BeN⁹⁺ at a bond length of 0.12: a two-sided bound from Temple's inequality, with a James–Coolidge function

Electrons 1 and 2 move around two fixed nuclei on the z axis: A, of charge 7, at z = −0.06, and B, of charge 4, at z = 0.06. Electron 1's distances from them are a₁ and b₁, electron 2's are a₂ and b₂, u is the distance between the electrons, and ∇ acts on the coordinates of both. E is the ground-state energy. In atomic units, without the constant Coulomb energy between A and B,
  H = −∇²/2 + V, with V = −7/a₁ − 7/a₂ − 4/b₁ − 4/b₂ + 1/u.
The task is to bound E from both sides, without a basis set. Proved bounds are rounded outwards at each step, starting from unrounded values, and the window comes from the printed bounds.

Use the prolate spheroidal coordinates λ₁ = (a₁ + b₁)/0.12 and μ₁ = (a₁ − b₁)/0.12, let p₁ = λ₁² − μ₁², and likewise for electron 2, so that V = 1/u − 550λ₁/(3p₁) − 550λ₂/(3p₂) + 50μ₁/p₁ + 50μ₂/p₂. The ground state is unique and positive, so it is a function of λ₁, μ₁, λ₂, μ₂ and u that is symmetric in 1 and 2. With Δ = ∇²,
  |∇λ₁|² = 2500(λ₁² − 1)/(9p₁), |∇μ₁|² = 2500(1 − μ₁²)/(9p₁), |∇u|² = 2, Δλ₁ = 5000λ₁/(9p₁), Δμ₁ = −5000μ₁/(9p₁), Δu = 4/u,
  ∇λ₁·∇u = (λ₁(p₁ − λ₂² − μ₂² + 2500u²/9) + 2λ₂μ₁μ₂)/(2up₁),
  ∇μ₁·∇u = −(μ₁(−p₁ − λ₂² − μ₂² + 2500u²/9) + 2λ₁λ₂μ₂)/(2up₁),
and likewise with 1 and 2 exchanged. The other products of gradients are 0.

Let E₁ be the next level among states of this form. On these states (H − E)(H − E₁) ≥ 0, as no level lies between. For a trial state with mean ⟨H⟩ < E₁ and variance σ² = ⟨H²⟩ − ⟨H⟩², that gives
  ⟨H⟩ − σ²/(E₁ − ⟨H⟩) ≤ E ≤ ⟨H⟩ (Temple's inequality).
E₁ may be replaced by a proved lower bound that is still above ⟨H⟩, but not by a variational estimate, which is too high. So first bound E₁ from below.

Leaving out the repulsion can only lower each level, and leaves sums of two orbital energies. The two orbitals have opposite angular momenta about the axis, and a larger angular momentum costs more. The lowest such state of this form is 1σ², and every other is at least as high as 1σ2σ or 1π².

To bound the orbital energies from below, let T = (k² − ∇²)/2 for one electron, and let −U be its attraction to the nuclei. By the Birman–Schwinger principle, it has as many levels below −k²/2 as kT⁻¹U has eigenvalues above k. For one nucleus of charge Z, that operator's eigenvalues are Z/n, and its eigenfunctions are the Sturmians of shell n, which are hydrogen-like orbitals that all have the exponent k. Keep the shells n ≤ N on each nucleus, and raise its other eigenvalues to Z/(N + 1). The result is the constant 11/(N + 1) plus an operator of finite rank, whose eigenvalues come from the Sturmians' overlaps, such as (1 + kR) exp(−kR) for two 1s Sturmians a distance R apart. Solving for k, separately for each parity in x and y, gives these lower bounds:
  orbital | N = 1 | N = 2 | N = 3
  1σ | −51.52 | −50.71 | −50.51
  2σ | −17.42 | −16.12 | −16.01
  1π | −15.14 | −14.83 | −14.79
Those for N = 3 were verified in interval arithmetic. They give −66.52 for 1σ2σ and −29.58 for 1π², which proves E₁ ≥ −66.52.

Now take ψ = P exp(−S), with P a polynomial and S = α(λ₁ + λ₂) + β(μ₁ + μ₂). Then
  Hψ = (WP + ∇S·∇P − ΔP/2) exp(−S), with W = V + ΔS/2 − |∇S|²/2.
If every term of P has a factor 1 + u/2 or u², the pole 1/u cancels. The variance is the mean square of Hψ/ψ − ⟨H⟩, the deviation of the local energy. The tables of regions show where that is large, but do not steer the search. Each round screens the unused terms in a fixed list of 46, with rough integrals and exponents. It shortlists the three that look best and, at random, up to three that look poorer, optimizes these more accurately, and keeps whichever gives the least σ². From round 4 on, it also keeps the runner-up, not counting near-ties, if that cuts σ² by a further 12% or so. For each state that is kept, P is optimized again after S is rounded. These rounds are only computed, and the last state is then treated rigorously.

Start with S = 0.58(λ₁ + λ₂) + 0.2(μ₁ + μ₂) and P = 1 + u/2.
Then ⟨H⟩ ≈ −94.88 and σ² ≈ 69. Temple's correction is about 69/28 ≈ 2.5.

Round 1. Of five regions, which may overlap, these have the largest shares of the variance:
  region | probability | share of σ² | mean deviation there
  u < 0.1 | 8% | 20% | within ±0.5
  an electron within 0.05 of a nucleus | 15% | 63% | −4
  μ₁μ₂ > 0.4 | 11% | 22% | −7
With the parameters that minimize σ² for each shortlisted term:
  term | its coefficient | ⟨H⟩ | σ²
  (1 + u/2)(λ₁ + λ₂) | no gain (meaning under about 1%)
  (1 + u/2)(μ₁² + μ₂²) | 0.053 | −94.96 | 6.29
  (1 + u/2)(λ₁μ₁ + λ₂μ₂) | no gain
  (1 + u/2)(λ₁μ₂² + λ₂μ₁²) | 0.013 | −94.95 | 20.7
  (1 + u/2)(λ₁μ₁² + λ₂μ₂²) | 0.040 | −94.90 | 20.0
  u²(λ₁λ₂μ₁ + λ₁λ₂μ₂) | no gain
Keep (1 + u/2)(μ₁² + μ₂²). Rounded, S = 0.568(λ₁ + λ₂) + 0.185(μ₁ + μ₂) and P = (1 + u/2)(1 + 0.05(μ₁² + μ₂²)).
Then ⟨H⟩ ≈ −94.96 and σ² ≈ 6.5. Temple's correction is about 6.5/28 ≈ 0.23.

Round 2. Of five regions, which may overlap, these have the largest shares of the variance:
  region | probability | share of σ² | mean deviation there
  u < 0.1 | 8% | 22% | −2.9
  an electron within 0.05 of a nucleus | 14% | 26% | within ±0.05
  μ₁μ₂ > 0.4 | 11% | 21% | −2.2
With the parameters that minimize σ² for each shortlisted term:
  term | its coefficient | ⟨H⟩ | σ²
  u²(μ₁³ + μ₂³) | 0.037 | −94.96 | 6.13
  u² | −0.60 | −95.00 | 2.18
  u³ | −0.76 | −94.99 | 4.12
  λ₁λ₂(1 + u/2) | no gain
  u²(λ₁ + λ₂) | −0.047 | −95.00 | 3.93
Keep u². Rounded, S = 0.56(λ₁ + λ₂) + 0.185(μ₁ + μ₂) and P = (1 + u/2)(1 + 0.054(μ₁² + μ₂²)) − 0.6u².
Then ⟨H⟩ ≈ −95.00 and σ² ≈ 2.2. Temple's correction is about 2.2/28 ≈ 0.079.

Round 3. Of five regions, which may overlap, these have the largest shares of the variance:
  region | probability | share of σ² | mean deviation there
  u < 0.1 | 8% | 21% | −1.3
  an electron within 0.05 of a nucleus | 14% | 38% | −0.1
  μ₁μ₂ > 0.4 | 12% | 22% | −0.1
With the parameters that minimize σ² for each shortlisted term:
  term | its coefficient | ⟨H⟩ | σ²
  (1 + u/2)(λ₁² + λ₂²) | −0.0011 | −95.01 | 1.94
  μ₁μ₂u³ | −0.10 | −95.00 | 2.14
Two more, within 2% of the best, are left out of the table.
Keep (1 + u/2)(λ₁² + λ₂²). Rounded, S = 0.557(λ₁ + λ₂) + 0.185(μ₁ + μ₂) and P = (1 + u/2)(1 + 0.054(μ₁² + μ₂²) − 0.001(λ₁² + λ₂²)) − 0.5u².
Then ⟨H⟩ ≈ −95.01 and σ² ≈ 2.0. Temple's correction is about 2.0/28 ≈ 0.071.

Round 4. Of five regions, which may overlap, these have the largest shares of the variance:
  region | probability | share of σ² | mean deviation there
  u < 0.1 | 8% | 23% | −1.5
  an electron within 0.05 of a nucleus | 15% | 39% | −0.2
  μ₁μ₂ > 0.4 | 12% | 21% | −0.2
With the parameters that minimize σ² for each shortlisted term:
  term | its coefficient | ⟨H⟩ | σ²
  u³ | 0.66 | −95.01 | 1.47
  (1 + u/2)(λ₁ + λ₂) | 0.057 | −95.01 | 1.44
  u²(λ₁² + λ₂²) | 0.0041 | −95.01 | 1.51
  u³(μ₁² + μ₂²) | −0.045 | −95.01 | 1.90
  (1 + u/2)(λ₁³ + λ₂³) | 0.00032 | −95.01 | 1.51
  u²(λ₁²μ₁ + λ₂²μ₂) | no gain
The table's best two together give σ² ≈ 1.09.
Keep (1 + u/2)(λ₁ + λ₂) and u³. Rounded, S = 0.604(λ₁ + λ₂) + 0.185(μ₁ + μ₂) and P = (1 + u/2)(1 + 0.068(μ₁² + μ₂²) − 0.0024(λ₁² + λ₂²) + 0.066(λ₁ + λ₂)) − 1.1u² + 0.9u³.
Then ⟨H⟩ ≈ −95.01 and σ² ≈ 1.1. Temple's correction is about 1.1/28 ≈ 0.039.

Round 5. Of five regions, which may overlap, these have the largest shares of the variance:
  region | probability | share of σ² | mean deviation there
  an electron within 0.05 of a nucleus | 15% | 47% | −0.4
  an electron over 0.3 from both nuclei | 13% | 22% | −0.5
  μ₁μ₂ > 0.4 | 12% | 20% | −0.3
With the parameters that minimize σ² for each shortlisted term:
  term | its coefficient | ⟨H⟩ | σ²
  (1 + u/2)(μ₁³ + μ₂³) | 0.0040 | −95.010 | 0.868
  (1 + u/2)(λ₁μ₂² + λ₂μ₁²) | 0.0018 | −95.011 | 0.991
  u³(μ₁²μ₂ + μ₁μ₂²) | −0.077 | −95.010 | 1.08
  (1 + u/2)(λ₁³ + λ₂³) | 0.00042 | −95.012 | 0.841
The table's best two together give σ² ≈ 0.620.
Keep (1 + u/2)(λ₁³ + λ₂³) and (1 + u/2)(μ₁³ + μ₂³). Rounded, S = 0.6(λ₁ + λ₂) + 0.19(μ₁ + μ₂) and P = (1 + u/2)(1 + 0.069(μ₁² + μ₂²) − 0.0062(λ₁² + λ₂²) + 0.069(λ₁ + λ₂) + 0.0004(λ₁³ + λ₂³) + 0.0044(μ₁³ + μ₂³)) − u² + 0.6u³.
Then ⟨H⟩ ≈ −95.012 and σ² ≈ 0.64. Temple's correction is about 0.64/28 ≈ 0.023.

Round 6. With the parameters that minimize σ² for each shortlisted term:
  term | its coefficient | ⟨H⟩ | σ²
  u²(λ₁² + λ₂²) | −0.0072 | −95.013 | 0.509
  u³(λ₁μ₂ + λ₂μ₁) | no gain
  (1 + u/2)(λ₁μ₂² + λ₂μ₁²) | 0.0016 | −95.012 | 0.543
  u²(λ₁²μ₁ + λ₂²μ₂) | no gain
  u³(λ₁ + λ₂) | −0.059 | −95.013 | 0.541
Keep u²(λ₁² + λ₂²). Rounded, S = 0.594(λ₁ + λ₂) + 0.189(μ₁ + μ₂) and P = (1 + u/2)(1 + 0.067(μ₁² + μ₂²) − 0.007(λ₁² + λ₂²) + 0.062(λ₁ + λ₂) + 0.0006(λ₁³ + λ₂³) + 0.004(μ₁³ + μ₂³)) − 1.1u² + 1.3u³ − 0.007u²(λ₁² + λ₂²).
Then ⟨H⟩ ≈ −95.013 and σ² ≈ 0.52. Temple's correction is about 0.52/28 ≈ 0.019.

Round 7. Of five regions, which may overlap, these have the largest shares of the variance:
  region | probability | share of σ² | mean deviation there
  u < 0.1 | 8% | 19% | −0.1
  an electron within 0.05 of a nucleus | 15% | 41% | −0.2
  μ₁μ₂ > 0.4 | 12% | 26% | 0.1
With the parameters that minimize σ² for each shortlisted term:
  term | its coefficient | ⟨H⟩ | σ²
  (1 + u/2)(λ₁²μ₂ + λ₂²μ₁) | −0.000080 | −95.013 | 0.502
  (1 + u/2)(λ₁μ₂² + λ₂μ₁²) | 0.0014 | −95.013 | 0.457
  (1 + u/2)(μ₁²μ₂ + μ₁μ₂²) | no gain
  (1 + u/2)(λ₁μ₂ + λ₂μ₁) | −0.00074 | −95.013 | 0.495
  u²(λ₁ + λ₂) | 0.033 | −95.013 | 0.489
  (1 + u/2)(λ₁μ₁ + λ₂μ₂) | 0.0021 | −95.013 | 0.485
Keep (1 + u/2)(λ₁μ₂² + λ₂μ₁²). Rounded, S = 0.603(λ₁ + λ₂) + 0.189(μ₁ + μ₂) and P = (1 + u/2)(1 + 0.066(μ₁² + μ₂²) − 0.007(λ₁² + λ₂²) + 0.075(λ₁ + λ₂) + 0.0006(λ₁³ + λ₂³) + 0.004(μ₁³ + μ₂³) + 0.0013(λ₁μ₂² + λ₂μ₁²)) − 1.2u² + 1.4u³ − 0.007u²(λ₁² + λ₂²).
Then ⟨H⟩ ≈ −95.013 and σ² ≈ 0.46. Temple's correction is about 0.46/28 ≈ 0.016.

Round 8. With the parameters that minimize σ² for each shortlisted term:
  term | its coefficient | ⟨H⟩ | σ²
  λ₁λ₂u² | 0.0084 | −95.013 | 0.413
  u²(λ₁ + λ₂) | 0.085 | −95.013 | 0.377
  (1 + u/2)(λ₁²μ₂ + λ₂²μ₁) | no gain
  (1 + u/2)(λ₁μ₁ + λ₂μ₂) | 0.0021 | −95.013 | 0.434
  (1 + u/2)(λ₁²λ₂ + λ₁λ₂²) | no gain
Keep u²(λ₁ + λ₂). Rounded, S = 0.613(λ₁ + λ₂) + 0.189(μ₁ + μ₂) and P = (1 + u/2)(1 + 0.067(μ₁² + μ₂²) − 0.0083(λ₁² + λ₂²) + 0.092(λ₁ + λ₂) + 0.00081(λ₁³ + λ₂³) + 0.0043(μ₁³ + μ₂³) + 0.0022(λ₁μ₂² + λ₂μ₁²)) − 1.5u² + 1.1u³ − 0.0149u²(λ₁² + λ₂²) + 0.09u²(λ₁ + λ₂).
Then ⟨H⟩ ≈ −95.013 and σ² ≈ 0.38. Temple's correction is about 0.38/28 ≈ 0.014.

Round 9. Of five regions, which may overlap, these have the largest shares of the variance:
  region | probability | share of σ² | mean deviation there
  an electron within 0.05 of a nucleus | 15% | 44% | −0.1
  μ₁μ₂ > 0.4 | 12% | 25% | 0.1
  μ₁μ₂ < −0.4 | 11% | 17% | −0.5
With the parameters that minimize σ² for each shortlisted term:
  term | its coefficient | ⟨H⟩ | σ²
  (1 + u/2)(λ₁μ₁μ₂ + λ₂μ₁μ₂) | −0.0011 | −95.014 | 0.346
  μ₁μ₂(1 + u/2) | −0.0046 | −95.014 | 0.338
  u²(λ₁λ₂μ₁ + λ₁λ₂μ₂) | no gain
  u³(μ₁³ + μ₂³) | no gain
One more, within 2% of the best, is left out of the table.
Keep μ₁μ₂(1 + u/2). Rounded, S = 0.616(λ₁ + λ₂) + 0.189(μ₁ + μ₂) and P = (1 + u/2)(1 + 0.067(μ₁² + μ₂²) − 0.0083(λ₁² + λ₂²) + 0.097(λ₁ + λ₂) + 0.0008(λ₁³ + λ₂³) + 0.004(μ₁³ + μ₂³) + 0.0025(λ₁μ₂² + λ₂μ₁²) − 0.005μ₁μ₂) − 1.6u² + 1.16u³ − 0.017u²(λ₁² + λ₂²) + 0.11u²(λ₁ + λ₂).
Then ⟨H⟩ ≈ −95.014 and σ² ≈ 0.35. Temple's correction is about 0.35/28 ≈ 0.013.

Round 10. With the parameters that minimize σ² for each shortlisted term:
  term | its coefficient | ⟨H⟩ | σ²
  u³(μ₁ + μ₂) | no gain
  (1 + u/2)(λ₁μ₁² + λ₂μ₂²) | 0.0026 | −95.014 | 0.310
  u²(λ₁²μ₂ + λ₂²μ₁) | no gain
  u²(μ₁² + μ₂²) | −0.045 | −95.014 | 0.322
One more, within 2% of the best, is left out of the table.
Keep (1 + u/2)(λ₁μ₁² + λ₂μ₂²). Rounded, S = 0.617(λ₁ + λ₂) + 0.189(μ₁ + μ₂) and P = (1 + u/2)(1 + 0.065(μ₁² + μ₂²) − 0.008(λ₁² + λ₂²) + 0.097(λ₁ + λ₂) + 0.0008(λ₁³ + λ₂³) + 0.004(μ₁³ + μ₂³) + 0.0025(λ₁μ₂² + λ₂μ₁²) − 0.005μ₁μ₂ + 0.003(λ₁μ₁² + λ₂μ₂²)) − 1.6u² + 1.1u³ − 0.017u²(λ₁² + λ₂²) + 0.11u²(λ₁ + λ₂).
Then ⟨H⟩ ≈ −95.014 and σ² ≈ 0.32. Temple's correction is about 0.32/28 ≈ 0.011.

Round 11. Of five regions, which may overlap, these have the largest shares of the variance:
  region | probability | share of σ² | mean deviation there
  u < 0.1 | 8% | 18% | −0.2
  an electron within 0.05 of a nucleus | 15% | 40% | −0.1
  μ₁μ₂ > 0.4 | 12% | 27% | within ±0.05
With the parameters that minimize σ² for each shortlisted term:
  term | its coefficient | ⟨H⟩ | σ²
  (1 + u/2)(λ₁μ₁ + λ₂μ₂) | 0.0028 | −95.014 | 0.277
  u³(μ₁³ + μ₂³) | no gain
  (1 + u/2)(λ₁²μ₁ + λ₂²μ₂) | 0.00046 | −95.014 | 0.293
  u²(λ₁λ₂μ₁ + λ₁λ₂μ₂) | no gain
One more, within 2% of the best, is left out of the table.
Keep (1 + u/2)(λ₁μ₁ + λ₂μ₂). Rounded, S = 0.62(λ₁ + λ₂) + 0.19(μ₁ + μ₂) and P = (1 + u/2)(1 + 0.065(μ₁² + μ₂²) − 0.008(λ₁² + λ₂²) + 0.102(λ₁ + λ₂) + 0.00084(λ₁³ + λ₂³) + 0.0045(μ₁³ + μ₂³) + 0.0027(λ₁μ₂² + λ₂μ₁²) − 0.005μ₁μ₂ + 0.003(λ₁μ₁² + λ₂μ₂²) + 0.003(λ₁μ₁ + λ₂μ₂)) − 1.7u² + 1.1u³ − 0.018u²(λ₁² + λ₂²) + 0.12u²(λ₁ + λ₂).
Then ⟨H⟩ ≈ −95.014 and σ² ≈ 0.29. Temple's correction is about 0.29/28 ≈ 0.010.
One more round still finds a gain, but only 11 rounds were planned, so stop here.

For the last state kept, Neumann's expansion of 1/u reduces the integrals to one dimension, where they were enclosed in interval arithmetic. One term of (Hψ)² has a factor 1/u², which that expansion can't treat. It is the square of a vector's component along the line between the electrons, and where they are close it was bounded by the whole vector's square, which adds a little to the variance. The result is ⟨H⟩ ≈ −95.01405 and σ² ≤ 0.291. Temple's correction is at most 0.291/28.4 ≤ 0.0103, which proves −95.0244 ≤ E ≤ −95.0140, a window of 0.010.